Where the heavier nuclei go in HeH₅⁶⁺ as an uneven chain

Sites 1–6 are fixed on the z axis at 0, 1.05, 1.75, 2.45, 3.5 and 4.55. Arrangement I has He on 1; II has He on 2; III has He on 3; IV has He on 4; V has He on 5; VI has He on 6. The other sites hold protons. An electron in ℝ³ has H = −½Δ − Σ Zᵢ/rᵢ in atomic units, Zᵢ being the 6 charges and rᵢ its distances to them. How do I, II, III, IV, V and VI rank by the ground energy E, and by E + U with the nuclear repulsion U?

Bounds are rounded outwards (lower ones down, upper ones up). Differences and the percentage come from the printed bounds.

First, each one's point group, its repulsion, and the upper bound from an atomic orbital exp(−Zᵢrᵢ) on the best site:
I (C∞v): U = 2/0.7 + 4/1.05 + 1/1.4 + 3/1.75 + 1/2.1 + 3/2.45 + 1/2.8 + 3/3.5 + 2/4.55 is in [12.4497, 12.4498]. Site 1 feels the potential 1/1.05 + 1/1.75 + 1/2.45 + 1/3.5 + 1/4.55 ≈ 2.44, and gives E ≤ −4.39.
II (C∞v): U = 3/0.7 + 4/1.05 + 2/1.4 + 2/1.75 + 1/2.1 + 3/2.45 + 1/2.8 + 3/3.5 + 1/4.55 is in [13.8014, 13.8015]. Site 2 feels the potential 1/0.7 + 1/1.05 + 1/1.4 + 1/2.45 + 1/3.5 ≈ 3.79, and gives E ≤ −5.52.
III (C∞v): U = 4/0.7 + 3/1.05 + 1/1.4 + 4/1.75 + 1/2.1 + 2/2.45 + 2/2.8 + 2/3.5 + 1/4.55 is in [14.3694, 14.3695]. Site 3 feels the potential 2/0.7 + 2/1.75 + 1/2.8 ≈ 4.36, and gives E ≤ −5.93.
IV (C∞v): U = 3/0.7 + 4/1.05 + 2/1.4 + 2/1.75 + 2/2.1 + 3/2.45 + 1/2.8 + 2/3.5 + 1/4.55 is in [13.9918, 13.9919]. Site 4 feels the potential 1/0.7 + 1/1.05 + 1/1.4 + 1/2.1 + 1/2.45 ≈ 3.98, and gives E ≤ −5.71.
V (C∞v): U = 2/0.7 + 5/1.05 + 1/1.4 + 3/1.75 + 1/2.1 + 3/2.45 + 1/2.8 + 3/3.5 + 1/4.55 is in [13.1823, 13.1824]. Site 5 feels the potential 2/1.05 + 1/1.75 + 1/2.45 + 1/3.5 ≈ 3.17, and gives E ≤ −5.07.
VI (C∞v): U = 2/0.7 + 4/1.05 + 1/1.4 + 2/1.75 + 2/2.1 + 2/2.45 + 2/2.8 + 3/3.5 + 2/4.55 is in [12.3035, 12.3036]. Site 6 feels the potential 1/1.05 + 1/2.1 + 1/2.8 + 1/3.5 + 1/4.55 ≈ 2.29, and gives E ≤ −4.24.

By Lieb's monotonicity theorem, E can't fall if none of the 15 distances shrinks. No matching of equal nuclei does that for any two of I, II, III, IV, V and VI.

Write E = −k²/2. Relative to −½Δ + k²/2, each k/rᵢ has the eigenvalue 1/n on the nth shell of Sturmians (hydrogen orbitals with exponent k) about its site. Raising these to 1/(N+1) past shell N can only strengthen the attraction, and dropping them only weaken it, so finite matrices enclose E (Birman–Schwinger). The table has these enclosures, and how many of the 15 pairs they order.
N | I | II | III | IV | V | VI | by E | by E+U | time
2 | [−6.88, −3.42] | [−7.39, −4.16] | [−7.64, −4.42] | [−7.39, −4.18] | [−6.98, −3.63] | [−6.86, −3.16] | 0 | 0 | 90 ms
4 | [−5.32, −4.40] | [−6.17, −5.17] | [−6.45, −5.45] | [−6.20, −5.30] | [−5.63, −4.74] | [−5.13, −4.17] | 4 | 0 | 0.1 s
6 | [−5.06, −4.77] | [−5.93, −5.54] | [−6.23, −5.90] | [−6.02, −5.76] | [−5.40, −5.11] | [−4.82, −4.57] | 11 | 9 | 0.1 s
8 | [−5.01, −4.89] | [−5.86, −5.71] | [−6.18, −6.05] | [−5.972, −5.877] | [−5.35, −5.23] | [−4.758, −4.672] | 15 | 12 | 0.2 s
12 | [−4.979, −4.950] | [−5.828, −5.787] | [−6.149, −6.114] | [−5.952, −5.924] | [−5.320, −5.286] | [−4.737, −4.712] | 15 | 15 | 0.5 s

With the best bounds above, the differences in E are IV − III in [0.162, 0.225], II − IV in [0.096, 0.165], V − II in [0.467, 0.542], I − V in [0.307, 0.370] and VI − I in [0.213, 0.267]. So III < IV < II < V < I < VI. The widest enclosure is 3.0% of the least difference between III and VI, 1.377. The differences in E + U are VI − I in [0.066, 0.121], V − VI in [0.270, 0.330], II − V in [0.077, 0.153], IV − II in [0.025, 0.095] and III − IV in [0.152, 0.216]. So I < VI < V < II < IV < III. I beats VI although its nuclei repel more.